Casimir bounds for spins 1 on a 6-site fragment of the square lattice

All 6 sites have spin s = 1. H = Σ J Sᵢ·Sⱼ over 6 bonds:
J = 1 on 1–3, 2–3, 2–5, 3–6, 4–5, 5–6
Bound E₀, the lowest of its 729 energies, by splitting H into solvable pieces.

Bounds are rounded outwards (lower ones down, upper ones up). Gaps, the slack and its shares come from the printed numbers.

If H is a sum of pieces, E₀ is at least the sum of their lowest eigenvalues. S(A) sums the spins on the sites A, so S(A)² = Σ s(s+1) + 2Σ Sᵢ·Sⱼ. Two such spins of sizes a and b, coupled to c (written a ⊗ b → c), have S(A)·S(B) = [c(c+1) − a(a+1) − b(b+1)]/2. Images are under the 4 symmetries generated by (1 4)(3 5) and (2 6).

Minimizing each bond, E₀ ≥ −6×1×(1 + 1) = −12. That would need S₃·S(1,2,6) = −3×2 = −6, below its minimum −4.

A star is a site with some of its neighbours. A linear program shares the couplings among stars:
  S₃·S(1,2,6) ≥ −1×(3 + 1) = −4; likewise S₅·S(2,4,6)
So E₀ ≥ −2×4 = −8. Bicliques such as S(2,6)·S(3,5) gain nothing.

Any state's mean energy bounds E₀ from above. A collinear state with 3, 5 down satisfies every bond and gives −6×1 = −6. In a coupled state Sᵢ acts as gᵢS(A) (projection theorem), with g = 1 at first. Joining A to B adds the energy K times the product S(A)·S(B), where K = Σ J gᵢgⱼ over the bonds between them:
  Align S(1,2,6) to 3: g = 1/3.
  S(1,2,6) with S₃, 3 ⊗ 1 → 2: product (6 − 12 − 2)/2 = −4, K = 3×1×(1/3) = 1, energy −4; g scales by (12 − 4)/6 = 4/3 and −1/3.
  S(1,2,3,6) with S₄, 2 ⊗ 1 → 3: product (12 − 6 − 2)/2 = 2, K = 0, energy 0; g scales by (6 + 2)/12 = 2/3 and 1/3.
  S(1,2,3,4,6) with S₅, 3 ⊗ 1 → 2: product (6 − 12 − 2)/2 = −4, K = 2×1×(8/27) + 1×(1/3) = 25/27, energy −100/27.
So E₀ ≤ −4 − 100/27 = −208/27, with S = 2.

method | certified E₀ | relative gap to −7.8835
6 bonds | ≥ −12.0000 | 52%
+ 10 stars | ≥ −8.0000 | 1.5%
+ 1 biclique | ≥ −8.0000 | 1.5%
+ mixtures of S(A)², S(B)², S(A)·S(B) (<0.1 s) | ≥ −8.0000 | 1.5%
SDP, ⟨O†O⟩ ≥ 0 for O linear in the spins (7 moments, <0.1 s) | ≥ −12.0001 | 52%
SDP, O quadratic (51 moments, <0.1 s) | ≥ −7.9009 | 0.22%
collinear | ≤ −6.0000 | 24%
coupled | ≤ −7.7037 | 2.3%
diagonalization (blocks ≤ 40, <0.1 s) | −7.8836 to −7.8835 | 0

Uncertified ⟨Sᵢ·Sⱼ⟩, averaged over images, in the ground state (coupled state in brackets): −1.369 (−1.333) on 1–3, −1.287 (−1.259) on 2–3. The last split's slack, −7.8835 + 8 = 0.1165, divides among its pieces by how far their means in that state (from unrounded correlations) exceed their minima:
piece | mean | minimum | share with images
S₃·S(1,2,6) | −3.9418 | −4 | 100%

Diagonalization finds S = 2 for the ground state. It puts other total spins, led by 1, above −7.1850, so at least 0.6985 higher.